Bounds on the charge gap of aniline in the Hubbard model

The molecule is C₆H₇N, with the SMILES Nc1ccccc1. Its seven heavy atoms, numbered in that order, have one π orbital each, and the seven bonds are 1–2–…–7 and 2–7. The Hamiltonian is H = −t Σ hᵢⱼ + Σ εᵢnᵢ + U Σ nᵢ↑nᵢ↓, where hᵢⱼ = Σσ (c†ᵢσ cⱼσ + h.c.) hops along a bond. Here t = 1 and U = 3, so energies are in units of t. The site energy εᵢ is −3 on nitrogen 1, and 0 elsewhere.

E(N) is the lowest energy of this finite lattice model with N π electrons and any spin. We bound Δ = E(9) + E(7) − 2E(8), the model's ionization energy less its electron affinity.

Bounds are rounded outwards (lower ones down, upper ones up). Differences and percentages come from the printed numbers.

The Hückel levels are −3.3697, −1.8978, −1, −0.8513, 1, 1.0823 and 2.0365, so eight free electrons close a shell below a gap of 1.8513. Atom by atom, the frontier orbitals are (0.25, −0.53, −0.35, 0.23, 0.55, 0.23, −0.35) at −0.8513 and (0, 0, 0.50, −0.50, 0, 0.50, −0.50) at 1.

energy | N = 7 | N = 8 | N = 9 | second difference
free electrons | −13.3863 | −14.2376 | −13.2376 | 1.8513
least interaction energy | 0 | 3 | 6 | 0
best determinant found (upper bounds) | −7.862 | −6.966 | −4.442 | 1.628
Lanczos vector (upper bounds) | −8.526 | −7.746 | −5.063 | 1.903

The Lanczos vectors have spins 1/2, 0 and 1/2. To prove Δ > 0, lower bounds on E(7) and E(9) must add up to more than 2×(−7.746) = −15.492. For each N we minimize ⟨H⟩ over moments for which ⟨A†B⟩ is a positive semidefinite matrix and ⟨A†(Σnᵢ − N)⟩ = 0, averaging over the symmetry (3↔7, 4↔6), and verify the dual solution in interval arithmetic. For N = 7 and 9 every multiplet has a member with total Sᶻ = ½, so that is fixed too. Rung 0 draws A and B from 1, cᵢσ, nᵢ, nᵢ↑nᵢ↓, cᵢ↑cᵢ↓ and the spins Sᵢ, and each later rung adds a family, all together with adjoints, spin-rotated images and i ↔ j.

rung | added | most moments | seconds | E(7) ≥ | E(8) ≥ | E(9) ≥ | Δ ≥ | Δ ≤
0 | – | 178 | 0.3 | −11.721 | −11.233 | −7.233 | −3.462 | 8.877
1 | nᵢ↓cᵢ↑ on the 7 atoms | 252 | 0.3 | −9.036 | −8.107 | −5.672 | 0.784 | 2.625
2 | Sᶻᵢcⱼ↑ + S⁻ᵢcⱼ↓ on the 7 bonds | 491 | 0.9 | −8.739 | −7.902 | −5.341 | 1.412 | 2.215
3 | Sᶻᵢcₖ↑ + S⁻ᵢcₖ↓ on the 8 pairs i, k two bonds apart | 950 | 4.3 | −8.681 | −7.847 | −5.290 | 1.521 | 2.105
4 | nᵢcⱼ↑ on the 7 bonds | 1413 | 14 | −8.646 | −7.835 | −5.239 | 1.607 | 2.081
5 | c†c and cc on all 21 pairs (the D, Q and G conditions) | 2016 | 30 | −8.600 | −7.811 | −5.165 | 1.727 | 2.033
6 | c†ⱼ↓cᵢ↑cᵢ↓ on the 7 bonds | 2506 | 44 | −8.577 | −7.792 | −5.131 | 1.784 | 1.995

Rung 1 is the first to prove Δ > 0. By the last, eight electrons are favoured over both 7 and 9 for every chemical potential between −7.746 + 8.577 = 0.831 and −5.131 + 7.746 = 2.615. Rung 5 shows that the determinants' 1.628 is too low. The last brackets on the three energies are 0.051, 0.046 and 0.068 wide, which makes that on Δ 0.211 wide, or 11% of the trial states' |Δ|.

Rung 6 gives these bounds when it is told less about the sector.

rung 6 with | E(7) ≥ | E(8) ≥ | E(9) ≥ | Δ ≥ | Δ ≤
no condition on Sᶻ | −8.613 | −7.792 | −5.183 | 1.696 | 1.995
only ⟨Σnᵢ⟩ = N | −8.614 | −7.792 | −5.189 | 1.689 | 1.995

These are some of the last rung's uncertified moments, with the symmetry-averaged trial states' in brackets.

moment | N = 7 | N = 8 | N = 9
⟨n₁⟩ | 1.609 (1.609) | 1.904 (1.904) | 1.930 (1.923)
⟨n₂⟩ | 0.785 (0.773) | 0.997 (0.993) | 1.111 (1.067)
⟨n₃⟩ | 0.916 (0.920) | 1.030 (1.031) | 1.205 (1.234)
⟨n₄⟩ | 0.939 (0.942) | 1.010 (1.011) | 1.198 (1.218)
⟨n₅⟩ | 0.895 (0.894) | 1.018 (1.020) | 1.155 (1.106)
Σ⟨nᵢ↑nᵢ↓⟩ | 1.222 (1.257) | 1.813 (1.847) | 2.448 (2.494)